Temple's bound with a proved gap for a 16-site piece of the square lattice in the Hubbard model

The sites, with one orbital each, lie on a square grid:

 1   2   3   4   5
 6   7       8   9
10  11  12  13  14
15  16

The 21 nearest-neighbour bonds are 1–2–3–4–5, 6–7, 8–9, 10–11–12–13–14, 15–16, 1–6, 2–7, 4–8, 5–9, 6–10, 7–11, 8–13, 9–14, 10–15 and 11–16. The Hamiltonian is H = −t Σ hᵢⱼ + U Σ nᵢ↑nᵢ↓, where hᵢⱼ = Σσ (c†ᵢσ cⱼσ + h.c.) hops along a bond. Here t = 1 and U = 8, so energies are in units of t.

With four electrons and total spin 0, this finite lattice model has 5,440 multiplets, with energies E₀ ≤ E₁ ≤ …. We bound E₀ from both sides, using only products of the Hamiltonian with vectors.

Bounds are rounded outwards: lower ones (including Temple's ρ) down, and upper ones (the mean energies) up. Differences and percentages come from the printed numbers.

Temple's inequality says that a state with mean energy m and variance σ² gives E₀ ≥ m − σ²/(ρ − m), provided that m < ρ ≤ E₁. It follows from ⟨(H − E₀)(H − ρ)⟩ ≥ 0. A Ritz value for E₁ is an upper bound, so it can't serve as ρ. But the repulsion is positive, so no level Eⱼ falls as U grows, and at U = 0 all are known. The one-electron levels are ±2.7719, ±2.4843, ±1.9066, ±1.3412, ±1.0547, ±0.5906, ±0.4993 and 0 (twice). Listing their occupations from the lowest up, the free singlets begin:

level | occupations | energy
E₀ | 22 | −10.5124
E₁ | 211 | −9.9347
E₂ | 121 | −9.6471
E₃ | 2101 | −9.3693
E₄ | 202 | −9.3570
E₅ | 21001 | −9.0828

The free E₁ gives ρ = −9.935, but at U = 8 the best trial state has m = −9.5630929, which is above it. So start from E₃ ≥ −9.370 and raise U in steps, with the start and the steps planned from the numerical low spectrum up to the final U. Eⱼ ≥ x means that at most j levels lie below x, so finding i of them in a window under x leaves at most j − i below the window, there and at all larger U. Residuals verify each value to 10⁻⁴ (0.05 s in all, without the planning).

U | known | eigenvalues found below that | conclusion
0.95 | E₃ ≥ −9.370 | −9.3815 | E₂ ≥ −9.382
3.3 | E₂ ≥ −9.382 | −9.38792 | E₁ ≥ −9.389

So ρ = −9.389 is valid at U = 8, whereas such a chain from E₂ is estimated to end near −9.66. The trial states are Lanczos vectors grown from the free ground singlet, which has Σ⟨nᵢ↑nᵢ↓⟩ = 0.00354 + 0.00605 + 0.00144 + 0.02263 + 0.01237 + 0.02350 + 0.02889 + 0.05328 + 0.04216 + 0.02672 + 0.04432 + 0.00279 + 0.02019 + 0.01144 + 0.00367 + 0.00452 = 0.30751, and so m ≈ −10.5124 + 8×0.30751. The tridiagonal matrix begins with −8.05, 3.62, 10.05, 3.62, 3.89 on its diagonal and 4.07, 4.85, 9.57, 4.86 beside it. Lehmann's bound is Temple's for the vector of the same Krylov space that makes it highest. Widths are shares of the 1.51 that m gains in all.

Lanczos steps | m ≥ E₀ | σ² | ρ − m | Temple | width | Lehmann | width
0 | −8.052 | 16.5 | −1.337 | no bound | – | no bound | –
1 | −9.329 | 2.11 | −0.060 | no bound | – | no bound | –
2 | −9.4469 | 0.593 | 0.0579 | −19.7 | 679% | −18.0 | 566%
3 | −9.5198 | 0.209 | 0.1308 | −11.12 | 106% | −10.68 | 77%
4 | −9.5394 | 0.1097 | 0.1504 | −10.27 | 48% | −9.97 | 29%
6 | −9.5585 | 0.0213 | 0.1695 | −9.69 | 8.7% | −9.626 | 4.5%
8 | −9.562 | 0.00458 | 0.173 | −9.589 | 1.8% | −9.576 | 0.93%
10 | −9.56279 | 0.00110 | 0.17379 | −9.5692 | 0.42% | −9.5662 | 0.23%
12 | −9.56301 | 0.000333 | 0.17401 | −9.5650 | 0.13% | −9.56391 | 0.060%
15 | −9.563079 | 0.000055 | 0.174079 | −9.56340 | 0.021% | −9.56323 | 0.010%
20 | −9.5630929 | 0.0000044 | 0.1740929 | −9.563119 | 0.0017% | −9.563102 | 0.00060%

Taking E₀ ≈ −9.5630929, after six steps the upper bound is off by 0.0046 and Temple's by 0.13. The inequality allows the admixed states to sit at ρ, 0.174 above E₀, while their typical excitation energy σ²/(m − E₀) is 0.0213/0.0046 ≈ 4.6. The numerical E₁ ≈ −9.095 in place of ρ would narrow Temple's last bracket by a factor of 2.69. Temple's last bound is −9.563119, and Lehmann's best gives −9.563102 ≤ E₀ ≤ −9.5630929. This singlet is nondegenerate, with the next at least 0.1740929 higher.